Two strictly correlated electrons in a dot of 11 squares

In the continuous plane, the density ρ is constant on unit squares, listed with their lowest corners: A (2,0) 0.1, B (0,1) 0.1, C (1,1) 0.1, D (2,1) 0.1, E (0,2) 0.2, F (1,2) 0.2, G (2,2) 0.1, H (0,3) 0.2, J (1,3) 0.5, K (2,3) 0.2, L (1,4) 0.2. Pairs at distance d repel with w = 1/d. V is the least mean repulsion of any plan, a joint distribution of the 2 positions with density ρ.

Bounds on V are rounded outwards (lower ones down, upper ones up). Gaps come from the printed numbers.

With ∫rρ = (3, 5.8) and ∫r²ρ ≈ 24.73, the mean d² of a pair is at most about 2(24.73 − 42.64/2) = 6.82, which would need a fixed centre of mass. As w is falling and convex in d², V ≥ 0.382.

A plan on cell centres becomes a continuous one, with the same distances, when all particles slide together across their cells. This one gives V ≤ 0.482:
probability | cells | d² | repulsion, rounded
0.1 | AJ | 10 | 0.316
0.1 | BJ | 5 | 0.447
0.1 | CJ | 4 | 0.500
0.1 | DJ | 5 | 0.447
0.1 | EJ | 2 | 0.707
0.1 | EK | 5 | 0.447
0.2 | FL | 4 | 0.500
0.1 | GH | 5 | 0.447
0.1 | HK | 4 | 0.500

For a lower bound, take any plan and round each coordinate up or down at random, independently and without bias, to a mesh of spacing h. That adds a variance of h²/6 on average, so if w″ ≤ κ the repulsion rises by at most κh²/6 for each pair and axis, or κh²/3 in all. Lowering 1/d to (3c² − d²)/(2c³) for d < c makes κ = 2/c³. Whatever the plan, each cell's weight goes equally to its corners, giving node occupations m. So for any potential u on the nodes, the rounded plan costs at least the mesh bound, Σmu + min(repulsion − Σu), minimized over all their configurations. For h = 1 and c = 2.4, with an optimal u rounded:
y = 0, x = 2, 3: m = 0.025, 0.025; u = 0.036, 0
y = 1, x = 0, 1, 2, 3: m = 0.025, 0.05, 0.075, 0.05; u = 0.064, 0.103, 0.11, 0.071
y = 2, x = 0, 1, 2, 3: m = 0.075, 0.15, 0.125, 0.05; u = 0.14, 0.231, 0.238, 0.147
y = 3, x = 0, 1, 2, 3: m = 0.1, 0.275, 0.25, 0.075; u = 0.193, 0.302, 0.311, 0.164
y = 4, x = 0, 1, 2, 3: m = 0.05, 0.225, 0.225, 0.05; u = 0.14, 0.231, 0.238, 0.147
y = 5, x = 1, 2: m = 0.05, 0.05; u = 0.103, 0.11
Rounded down, Σmu is 0.4246 and the minimum is −0.0249, with particles at (1, 2) and (2, 4).

Finer meshes, with upper bounds from sliding plans across cells of side h (the best of which stands for V in gap/V), give
h | nodes | c | mesh bound | κh²/3, rounded up | V ≥ | V ≤ | gap/V | time
1 | 20 | 2.4 | 0.399 | 0.049 | 0.350 | 0.482 | 30% | 0.02 s
1/2 | 61 | 2.2 | 0.424 | 0.016 | 0.408 | 0.452 | 10% | 0.03 s
1/3 | 124 | 2.1 | 0.4312 | 0.0080 | 0.4232 | 0.4456 | 5.1% | 0.05 s
1/4 | 209 | 2.1 | 0.4324 | 0.0045 | 0.4279 | 0.4433 | 3.5% | 0.09 s
1/6 | 445 | 2 | 0.4361 | 0.0024 | 0.4337 | 0.4416 | 1.8% | 0.3 s
1/8 | 769 | 2 | 0.4364 | 0.0014 | 0.4350 | 0.4410 | 1.4% | 0.8 s

Averages over the finest plan (uncertified):
one electron in | its partner's position | distance
A, around (2.5, 0.5) | (1.4, 3.2) | 3.0
B, around (0.5, 1.5) | (1.7, 3.5) | 2.4
C, around (1.5, 1.5) | (1.4, 3.8) | 2.4
D, around (2.5, 1.5) | (1.1, 3.5) | 2.5
E, around (0.5, 2.5) | (2.2, 3.7) | 2.1
F, around (1.5, 2.5) | (1.4, 4.5) | 2.1
G, around (2.5, 2.5) | (0.7, 3.6) | 2.2
H, around (0.5, 3.5) | (2.4, 2.8) | 2.1
J, around (1.5, 3.5) | (1.5, 1.5) | 2.4
K, around (2.5, 3.5) | (0.5, 2.9) | 2.1
L, around (1.5, 4.5) | (1.4, 2.4) | 2.1